Sharing out the kinetic energy in H₄³⁺ as a piece of the square lattice

Nuclei 1–4, each of charge 1, are fixed in the xy plane at (0,1), (1,0), (1,1) and (2,1), in units of 2.5. An electron in ℝ³, at distances r₁, …, r₄ from them, has H = −½Δ − 1/r₁ − 1/r₂ − 1/r₃ − 1/r₄ in atomic units. How well do fragments of fewer than 4 nuclei bound its ground energy E from below?

Bounds are rounded outwards (lower ones down, upper ones up). Gaps, and the percentages of them closed, come from the printed bounds.

The point group C₂v makes the sites within {1,4} equivalent. The distances are
site | to 1 | to 2 | to 3 | to 4
1 | 0 | 3.54 | 2.5 | 5
2 | 3.54 | 0 | 2.5 | 3.54
3 | 2.5 | 2.5 | 0 | 2.5

If H is an average of Hamiltonians with charges on fewer sites, E is at least the average of their ground energies, since H's ground state is a trial state for each of these fragments. If each fragment's weight is shared among its images under C₂v, it's enough to match the total charges 2 on {1,4}, 1 on {2} and 1 on {3}. Single atoms do best with charge 4 each and the weights 1/2, 1/4 and 1/4, which gives E ≥ −8. For more sites, a search with linear programs picks weights, and charges in steps of 0.25. Pairs are certified in spheroidal coordinates, larger fragments by Birman–Schwinger.

With nearest-neighbour pairs:
−½Δ − 3/r₁ − 1/r₃ (sites 2.5 apart) ≥ −4.901, weight 2/3
−½Δ − 3/r₂ − 1/r₃ (sites 2.5 apart) ≥ −4.901, weight 1/3
The charges add up: (2/3)(3) = 2 on {1,4}; (1/3)(3) = 1 on {2}; (2/3)(1) + (1/3)(1) = 1 on {3}. So E ≥ −(2/3)(4.901) − (1/3)(4.901) ≥ −4.901.

With all pairs:
−½Δ − 2/r₁ − 2/r₄ (sites 5 apart) ≥ −2.403, weight 1/2
−½Δ − 2/r₂ − 2/r₃ (sites 2.5 apart) ≥ −2.898, weight 1/2
The charges add up: (1/2)(4) = 2 on {1,4}; (1/2)(2) = 1 on {2}; (1/2)(2) = 1 on {3}. So E ≥ −(1/2)(2.403) − (1/2)(2.898) ≥ −2.651.

With triples:
−½Δ − 1.25/r₁ − 1.25/r₂ − 1.25/r₃ (sites 3.54, 2.5, 2.5 apart) ≥ −1.898, weight 3/10
−½Δ − 1.5/r₁ − 1.5/r₂ − 1.25/r₃ ≥ −2.215, weight 1/4
−½Δ − 1.25/r₁ − 1.25/r₂ − 1.25/r₄ (sites 3.54, 5, 3.54 apart) ≥ −1.539, weight 1/5
−½Δ − 1.5/r₁ − 1.25/r₃ − 1.5/r₄ (sites 2.5, 5, 2.5 apart) ≥ −2.093, weight 1/4
The charges add up: (3/10)(1.25) + (1/4)(1.5) + (1/5)(2.5) + (1/4)(3) = 2 on {1,4}; (3/10)(1.25) + (1/4)(1.5) + (1/5)(1.25) = 1 on {2}; (3/10)(1.25) + (1/4)(1.25) + (1/4)(1.25) = 1 on {3}. So E ≥ −(3/10)(1.898) − (1/4)(2.215) − (1/5)(1.539) − (1/4)(2.093) ≥ −1.955.

All 4 nuclei together, with 14 Sturmian shells each, give −1.7520 ≤ E ≤ −1.7489 in 1.9 s. Gaps are measured from −1.7489.
fragments | site sets tried | lower | gap/(−E) | previous gap closed | added time
atoms | 3 | −8 | 357% | – | –
nearest-neighbour pairs | 2 | −4.901 | 180% | 50% | 0.2 s
all pairs | 4 | −2.651 | 52% | 71% | 0.1 s
triples | 3 | −1.955 | 12% | 77% | 10 s

By weight, the chosen pairs are 3.75 apart, against 3.26 over all 6 pairs. Searching again without one pair and its equivalents takes −2.651 to −2.743 for {1,4} and −2.743 for {2,3}. The pair bound lets each fragment choose its own state, with these uncertified moments:
state | ⟨−½Δ⟩ | ⟨1/r⟩ at 1,4 | ⟨1/r⟩ at 2 | ⟨1/r⟩ at 3
{1,4}, charges 2, 2 | 1.99 | 1.10 | – | –
{2,3}, charges 2, 2 | 1.77 | – | 1.17 | 1.17
all 4 | 0.54 | 0.421 | 0.521 | 0.922
On average they pay 1.88 of kinetic energy for 4.53 of attraction, where the real state pays 0.54 for 2.3.

The nuclei repel by at least 1.965, so the −1.955 from triples, unlike the atoms' bound, puts this geometry above −0.5, the energy of hydrogen and 3 distant bare nuclei.